Closed-walk bounds for the Γ-matrix Kitaev model on a modulated ruby lattice, K = (3, 1, 2)

Spins 3/2, each with five anticommuting Hermitian matrices Γ that square to 1, sit on an infinite ruby lattice with a periodic pattern of couplings. Its 2D cell has six sites (A1 to A6), and A5(0,1) is A5 shifted by (0,1) cells. Each cell's twelve bonds form three symmetry classes:
class 1, K₁ = 3: A1–A5(0,1), A2–A3(−1,0), A4–A6 (making dimers)
class 2, K₂ = 1: A1–A3, A1–A6, A2–A4, A2–A5, A3–A6, A4–A5 (making triangles)
class 3, K₃ = 2: A1–A2, A3–A4(0,1), A5–A6(−1,0) (making dimers)
A site uses a different Γ for each of its bonds in H = Σ K ΓᵢΓⱼ. Bound the ground-state energy per site, e, without assuming a flux sector.

Bounds are rounded outwards (lower ones down, upper ones up). Gaps come from the printed bounds.

Kitaev's mapping turns H into free Majorana fermions with conserved bond signs uᵢⱼ = −uⱼᵢ = ±1. For the best signs, e = −⟨|ε|⟩/2, averaged over the eigenvalues ε of Mᵢⱼ = iKuᵢⱼ. Row sums show |ε| ≤ 7. The moments μₙ = ⟨εⁿ⟩ count closed walks, and odd loops cancel against their reverses. Let w₁, w₂, w₃ be the mean product of iu around these loops, from −1 (π flux) to 1:
w₁: A1–A2–A4–A6, three squares a cell
w₂: A1–A2–A3(−1,0)–A4(−1,1)–A6(−1,1)–A5(0,1), one hexagon a cell
w₃: A1–A2–A5–A4–A6–A3, three hexagons a cell
With ΣK² = 15 at A1,
  μ₂ = 15
  μ₄ = 351 + 24w₁
  μ₆ = 9553 + 1620w₁ + 432w₂ + 36w₃
  μ₈ = 280879 + 79824w₁ + 29376w₂ + 3408w₃ + 6048v
where −1 ≤ v ≤ 1 averages the 24 further loops a cell that 8 steps can trace.

Cauchy–Schwarz gives e ≥ −√μ₂/2 ≥ −1.9365. An even polynomial that touches t = |ε| from above at 3 and 5 uses more:
  17775 + 3811t² − 83t⁴ + t⁶ − 15360t = (t − 3)²(t − 5)²(79 + 16t + t²) ≥ 0.
Averaging gives 15360⟨|ε|⟩ ≤ 55360 − 372w₁ + 432w₂ + 36w₃, which is at most 56200, at w₁ = −1, w₂ = 1 and w₃ = 1. So e ≥ −1405/768 > −1.8295.

For a trial sector, take u = 1 along each bond as listed, but −1 on A2–A3(−1,0), repeated in every cell. Then w₁ = −1, w₂ = 1 and w₃ = 1, and this sector has μ₄ = 327 and μ₆ = 8401. Hölder's inequality gives e ≤ −√(μ₂³/μ₄)/2 ≤ −1.6063, and polynomials under |ε| of degree 8, 12 and 60 give −1.7859, −1.8104 and −1.8172. An uncertified band sum is −1.8173.

Any even polynomial above |ε| on [0, 7] bounds e from below once every loop is given its worst flux. A linear program picks one of each degree, and Sturm's theorem checks it. The last two columns describe the uncertified optimum, and like the gap they use the loop relations.
degree | loop types | e ≥ | with loop relations | relative gap to −1.8172 | touches at t | w₁, w₂, w₃
2 | 0 | −1.9365 | −1.9365 | 6.6% | 3.9 | –
4 | 1 | −1.8754 | −1.8754 | 3.2% | 3.5, 7.0 | −1
6 | 3 | −1.8266 | −1.8266 | 0.52% | 2.6, 5.2 | −1, 1, 1
8 | 8 | −1.8259 | −1.8243 | 0.39% | 2.5, 5.2, 7.0 | −1, 1, 1
10 | 25 | −1.8216 | −1.8187 | 0.083% | 2.2, 3.6, 5.4 | −0.98, 1, 1
12 | 108 | −1.8216 | −1.8184 | 0.066% | 2.1, 3.4, 5.3, 7.0 | −1, 1, 1
The 2870 loop relations at degree 12 are among the linear inequalities that follow when two loops' signs fix that of a third.

The best lower bound is the table's entry for degree 12 with loop relations, from a separate polynomial that isn't printed. So −1.8184 ≤ e ≤ −1.8172. At degree 12 with the loop relations, w₁ ≥ −0.92 would force e ≥ −1.8170, so over 96% of those squares have π flux; and w₂ ≤ 0.96 would force e ≥ −1.8171, so over 98% of those hexagons have zero flux; and w₃ ≤ 0.32 would force e ≥ −1.8171, so over 66% of those hexagons have zero flux.